Shooting with a truncated series for a Coulomb-plus-quadratic potential on the half-line

(a) A particle on the half-line x > 0, with ψ(0) = 0, has H = −d²/dx² + V with V = x²/4 − 4/x (ħ²/2m = 1). E₀ is its lowest energy. Enclose E₀ with a few terms of a Taylor series.
(b) As in (a), with V = 4x² − 4/x.

Bounds are rounded outwards (lower ones down, upper ones up). Gaps and percentages come from the rounded numbers as printed.

(a) Writing ψ = xf(x) makes f a radial function in 3 dimensions, with ∇²f = f″ + 2f′/x and weight x².

Solve (H − E)Pφ = 0 by a series P = Σcₙxⁿ with c₀ = 1, and cut it off, leaving (H − E)Pφ = Rφ. If P > 0 and R ≥ 0, Barta's inequality gives E₀ ≥ E. If R ≤ 0 up to a first zero of P, then Pφ cut off there is a trial state, and E₀ ≤ E.

With E = −39/10 and φ = e^(−5x/2), n(n + 1)cₙ = (5n − 4)cₙ₋₁ − (47/20)cₙ₋₂ + (1/4)cₙ₋₄. So c₁ = 1/2 and c₂ = (3 − 47/20)/6 = 13/120. Stopping there,
  P = 13x²/120 + x/2 + 1 > 0
  R = 13x⁴/480 + x³/8 − 11x²/2400 + x/60 = x(x − 1/3)²(13x/480 + 103/720) + 79x²/900 + x/1296 ≥ 0
so E₀ ≥ −39/10 = −3.9.

With E = −19/5 and φ = e^(−2x), n(n + 1)cₙ = (4n − 4)cₙ₋₁ − (1/5)cₙ₋₂ + (1/4)cₙ₋₄. So c₁ = 0/2 = 0, c₂ = (−1/5)/6 = −1/30 and c₃ = (−4/15)/12 = −1/45. Stopping there,
  P(4) = 1 − 8/15 − 64/45 < 0
  −R = x⁵/180 + x⁴/120 − x³/225 + x²/100 = (1/2025)x²(x − 9/2)² + x⁵/180 + 127x⁴/16200 ≥ 0 up to x = 4
so E₀ ≤ −19/5 = −3.8.

So −3.900 ≤ E₀ ≤ −3.800, a gap of 2.3% of the kinetic energy (4.32). Numerically (uncertified) E₀ ≈ −3.8248. On the same scale the lower bound misses it by 1.7%, and the upper by 0.57%.

(b) With E = −4 and φ = e^(−2x), n(n + 1)cₙ = (4n − 4)cₙ₋₁ + 4cₙ₋₄. So c₁ = 0/2 = 0 and c₂ = 0/6 = 0. Stopping there,
  P = 1 > 0
  R = 4x² ≥ 0
so E₀ ≥ −4.

With E = −9/4 and φ = e^(−5x/2), n(n + 1)cₙ = (5n − 4)cₙ₋₁ − 4cₙ₋₂ + 4cₙ₋₄. So c₁ = 1/2, c₂ = (3 − 4)/6 = −1/6, c₃ = (−11/6 − 2)/12 = −23/72, c₄ = (−46/9 + 2/3 + 4)/20 = −1/45 and c₅ = (−7/15 + 23/18 + 2)/30 = 253/2700. Stopping there,
  P = 253x⁵/2700 − x⁴/45 − 23x³/72 − x²/6 + x/2 + 1 = (x − 2)²(253x³/2700 + 13x²/48 + 3x/8 + 1/4) + 883x⁴/10800 + 19x³/1350 > 0
  R = 253x⁷/675 − 4x⁶/45 − 2231x⁵/1350 + 2509x⁴/1350 = x⁴(x − 4/3)²(253x/675 + 1844/2025) + 443x⁵/4050 + 1747x⁴/7290 ≥ 0
so E₀ ≥ −9/4 = −2.25.

With E = −5/3 and φ = e^(−5x/2), n(n + 1)cₙ = (5n − 4)cₙ₋₁ − (55/12)cₙ₋₂ + 4cₙ₋₄. So c₁ = 1/2, c₂ = (3 − 55/12)/6 = −19/72 and c₃ = (−209/72 − 55/24)/12 = −187/432. Stopping there,
  P(2) = 1 + 1 − 19/18 − 187/54 < 0
  −R = 187x⁵/108 + 19x⁴/18 − 20653x³/5184 + 1483x²/864 = x²(x − 2/3)²(187x/108 + 232/81) + (1/2)x²(x − 1615/1728)² + 55x²/8192 ≥ 0 up to x = 2
so E₀ ≤ −5/3 < −1.66.

So −2.25 ≤ E₀ ≤ −1.66, a gap of 8.9% of the kinetic energy (6.62). Numerically (uncertified) E₀ ≈ −2.054. On the same scale the lower bounds −4.00 and −2.25 miss it by 29% and 3.0%, and the upper by 6.0%.